Casimir bounds for Cr₇ as a 7-site fragment of the face-centred cubic lattice

All 7 sites are Cr³⁺ (s = 3/2). H = Σ J Sᵢ·Sⱼ over 10 bonds (model values, cm⁻¹):
J = 16 on 3–6, 3–7, 6–7
J = 4 on 1–2, 2–4, 3–4, 3–5, 4–6, 4–7, 5–6
Bound E₀, the lowest of its 16,384 energies, by splitting H into solvable pieces.

Bounds are rounded outwards (lower ones down, upper ones up). Gaps, the slack and its shares come from the printed numbers.

If H is a sum of pieces, E₀ is at least the sum of their lowest eigenvalues. S(A) sums the spins on the sites A, so S(A)² = Σ s(s+1) + 2Σ Sᵢ·Sⱼ. Two such spins of sizes a and b, coupled to c (written a ⊗ b → c), have S(A)·S(B) = [c(c+1) − a(a+1) − b(b+1)]/2. Images are under (3 6).

Minimizing each bond, E₀ ≥ −7×4×(3/2)×(3/2 + 1) − 3×16×(3/2)×(3/2 + 1) = −285. That would need S₃·S(4,5,6,7) = −4×3.75 = −15, below its minimum −10.5.

A star is a site with some of its neighbours. A linear program shares the couplings among stars:
  4 S₃·S(4,5,6,7) ≥ −4×(3/2)×(6 + 1) = −42; likewise S₆·S(3,4,5,7)
  4 S₇·S(3,4,6) ≥ −4×(3/2)×(9/2 + 1) = −33
  4 S₂·S(1,4) ≥ −4×(3/2)×(3 + 1) = −24
  4 S₃·S(6,7) ≥ −4×(3/2)×(3 + 1) = −24; likewise S₆·S(3,7)
  4 S₇·S(3,6) ≥ −4×(3/2)×(3 + 1) = −24
Pairs in several pieces get their full J: 4×4 = 16 on 3–6, 3–7 (and pairs equivalent by symmetry). So E₀ ≥ −2×42 − 33 − 24 − 2×24 − 24 = −213. No weights do better: ⟨Sᵢ·Sⱼ⟩ = −2.25 on 1–2, 3–4, 3–5, 4–6, 4–7, 5–6; −3.75 on 2–4; −3 on 3–6, 3–7, 6–7 obeys all such inequalities at this energy. But it makes S(3,4,6,7)² = 15 + 2×(−3×2.25 − 3×3) = −16.5, below its minimum 0.

Adding triangles and tetrahedra:
  2 S(3,4,6,7)² ≥ 0
  4 S₂·S(1,4) ≥ −4×(3/2)×(3 + 1) = −24
  6 S(3,6,7)² ≥ 6×(1/2)×(3/2) = 4.5
  4 S₅·S(3,6) ≥ −4×(3/2)×(3 + 1) = −24
Pairs in several pieces get their full J: 12 + 4 = 16 on 3–6, 3–7. Subtract the squares' s(s+1) terms, 26×3.75 = 97.5. So E₀ ≥ −24 + 4.5 − 24 − 97.5 = −141. Bicliques such as S(3,6)·S(4,5,7) gain nothing.

S(A)², S(B)² and S(A)·S(B) commute, so mixed pieces are solvable too, bonded or not:
  4 S(4,5)·S(3,6,7) + 8 S(3,6,7)² is least at 3 ⊗ 1/2 → 5/2: 4×(−2) + 8×0.75 = −2
  4 S₂·S(1,4) ≥ −4×(3/2)×(3 + 1) = −24
  −4 S₅·S₇ ≥ −4×(3/2)×(3/2) = −9
Pairs in several pieces get their full J: 4 − 4 = 0 on 5–7. Subtract the squares' s(s+1) terms, 24×3.75 = 90. So E₀ ≥ −2 − 24 − 9 − 90 = −125.

Any state's mean energy bounds E₀ from above. A collinear state with 2, 3, 6 down frustrates 3–6, 4–7 and gives −2×36 − 6×9 + 9 + 36 = −81. In a coupled state Sᵢ acts as gᵢS(A) (projection theorem), with g = 1 at first. Joining A to B adds the energy K times the product S(A)·S(B), where K = Σ J gᵢgⱼ over the bonds between them:
  Align S(1,4) to 3: g = 1/2.
  S₃ with S₆, 3/2 ⊗ 3/2 → 2: product (6 − 3.75 − 3.75)/2 = −0.75, K = 16, energy −12; g scales by 1/2 and 1/2.
  S(3,6) with S₇, 2 ⊗ 3/2 → 1/2: product (0.75 − 6 − 3.75)/2 = −4.5, K = 2×16×(1/2) = 16, energy −72; g scales by (6 − 4.5)/0.75 = 2 and −1.
  S(1,4) with S₂, 3 ⊗ 3/2 → 3/2: product (3.75 − 12 − 3.75)/2 = −6, K = 2×4×(1/2) = 4, energy −24; g scales by (12 − 6)/3.75 = 8/5 and −3/5.
  S(1,2,4) with S₅, 3/2 ⊗ 3/2 → 3: product (12 − 3.75 − 3.75)/2 = 2.25, K = 0, energy 0; g scales by 1/2 and 1/2.
  S(1,2,4,5) with S(3,6,7), 3 ⊗ 1/2 → 5/2: product (8.75 − 12 − 0.75)/2 = −2, K = 2×4×(2/5) + 4×(−1)×(2/5) + 2×4×(1/2) = 5.6, energy −11.2.
So E₀ ≤ −12 − 72 − 24 − 11.2 = −119.2, with S = 5/2.

method | certified E₀ | relative gap to −121.61
10 bonds | ≥ −285.00 | 134%
+ 39 stars | ≥ −213.00 | 75%
+ 6 triangles and tetrahedra | ≥ −141.00 | 16%
+ 6 bicliques | ≥ −141.00 | 16%
3 pieces as above | ≥ −125.00 | 2.8%
SDP, ⟨O†O⟩ ≥ 0 for O linear in the spins (16 moments, <0.1 s) | ≥ −142.51 | 17%
SDP, O quadratic (167 moments, <0.1 s) | ≥ −122.31 | 0.58%
collinear | ≤ −81.00 | 33%
coupled | ≤ −119.20 | 2.0%
diagonalization (blocks ≤ 426, 0.2 s) | −121.62 to −121.61 | 0

Uncertified ⟨Sᵢ·Sⱼ⟩, averaged over images, in the ground state (coupled state in brackets): −3.04 (−3.00) on 1–2, −2.93 (−3.00) on 2–4, −1.02 (−0.80) on 3–4, −1.51 (−1.00) on 3–5, −0.75 (−0.75) on 3–6, −2.21 (−2.25) on 3–7, 1.27 (0.80) on 4–7. The last split's slack, −121.61 + 125 = 3.39, divides among its pieces by how far their means in that state (from unrounded correlations) exceed their minima:
piece | mean | minimum | share with images
−4 S₅·S₇ | −7.22 | −9 | 53%
4 S(4,5)·S(3,6,7) + 8 S(3,6,7)² | −0.5 | −2 | 44%
4 S₂·S(1,4) | −23.89 | −24 | 3%

Diagonalization finds S = 5/2 for the ground state. It puts other total spins, led by 3/2, above −120.25, so at least 1.36 cm⁻¹ higher.